A ±J spin glass on the square-kagome lattice, repeating every 24 sites

The infinite square-kagome lattice has sites (−1,−1), (1,−1), (−1,1), (1,1) of type A and (3,0), (0,3) of type B, repeated with periods (6,0) and (0,6), with metric R² = x² + y². Spins σ = ±1 have H = −Σ J σσ′, with bonds on the pairs at R² = 4 and those at 5. The couplings have periods (12,0) and (0,12). A cell's sites are a (−1,−1), b (1,−1), c (5,−1), d (7,−1), e (3,0), f (9,0), g (−1,1), h (1,1), i (5,1), j (7,1), k (0,3), l (6,3), m (−1,5), n (1,5), o (5,5), p (7,5), q (3,6), r (9,6), s (−1,7), t (1,7), u (5,7), v (7,7), w (0,9), x (6,9). Two letters name a bond, which may cross into the next cell. Unless listed, J = 1.

Sample 1: J = −1 on ci, gh, gk, nq, oq.
Sample 2: J = −1 on ab, aw, bh, df, fj, hk, nq, ou, qt.
Sample 3: J = −1 on be, bh, cd, cx, df, dj, dx, ei, fg, fj, ij, il, jl, mn, op, ou, pv, qt, st, sw, tw, uv.
Sample 4: J = −1 on ab, be, df, jl, lp, mn, ms, nq, oq, rv.

Bound each sample's ground-state energy per cell, E₀, over all configurations of the infinite lattice.

Per cell, E = −S + 2W, where S is the sum of the strengths |J|, and W is that sum over the broken (positive) terms. A loop with a negative product of J is frustrated: it must break a bond. If such loops are weighted so that those through each term add to at most its strength, their total weight is at most W. Those tried here repeat no letter, and loops must close in the infinite lattice.

Sample 1 has S = 48. Its shortest candidates have 3 terms (cei, nqt, oqu), and the best weights give W ≥ 3. Breaking ce, nq, oq in every cell would pay for these, but gives abhg no break. Allowing up to 4, 5, 6 terms (5, 14, 29 candidates) gives 4, 13/3, 5.
The certificate puts weight 1 on cei, nqt, oqu, abehkg, afghbw. So E₀ ≥ −48 + 2·5 = −38.
Setting σ = +1 on the whole cell breaks ci, gh, gk, nq, oq, so W = 5 and E₀ = −38. The shortest loops proved 60% of W.

Sample 2 has S = 48. Its shortest candidates have 3 terms (beh, ghk, oqu), and the best weights give W ≥ 3.
The certificate puts weight 1 on beh, ghk, oqu. So E₀ ≥ −48 + 2·3 = −42.
Setting σ = +1 only on b, f, k, m, n, s, t, w, and reversing all spins with each step of (12,0), breaks be, gk, ou, so W = 3 and E₀ = −42.

Sample 3 has S = 48. Its shortest candidates have 3 terms (afg, cdx, cei, dfj, ijl, kmn, lop, nqt, oqu, prv, stw, uvx), and the best weights give W ≥ 12.
The certificate puts weight 1 on afg, cdx, cei, dfj, ijl, kmn, lop, nqt, oqu, prv, stw, uvx. So E₀ ≥ −48 + 2·12 = −24.
Setting σ = +1 only on d, e, g, h, j, k, m, p, r, s, v breaks ag, ce, cx, dj, il, kn, lp, ou, pv, qt, tw, vx, so W = 12 and E₀ = −24. A ground state can break terms with spare strength only at zero density, and here these are ab, aw, be, bh, bw, eh, gh, gk, hk, mr, ms, rs.

Sample 4 has S = 48. Its shortest candidates have 3 terms (abw, beh, dfj, ijl, kmn, lop, mrs, nqt, oqu, prv), and the best weights give W ≥ 10.
The certificate puts weight 1 on abw, beh, dfj, ijl, kmn, lop, mrs, nqt, oqu, prv. So E₀ ≥ −48 + 2·10 = −28.
Setting σ = +1 on the whole cell breaks ab, be, df, jl, lp, mn, ms, nq, oq, rv, so W = 10 and E₀ = −28. Strength is spare on af, ag, cd, ce, ci, cx, dx, ei, fg, gh, gk, hk, st, sw, tw, uv, ux, vx.

All this took 0.3 s, with the cell's loops already listed.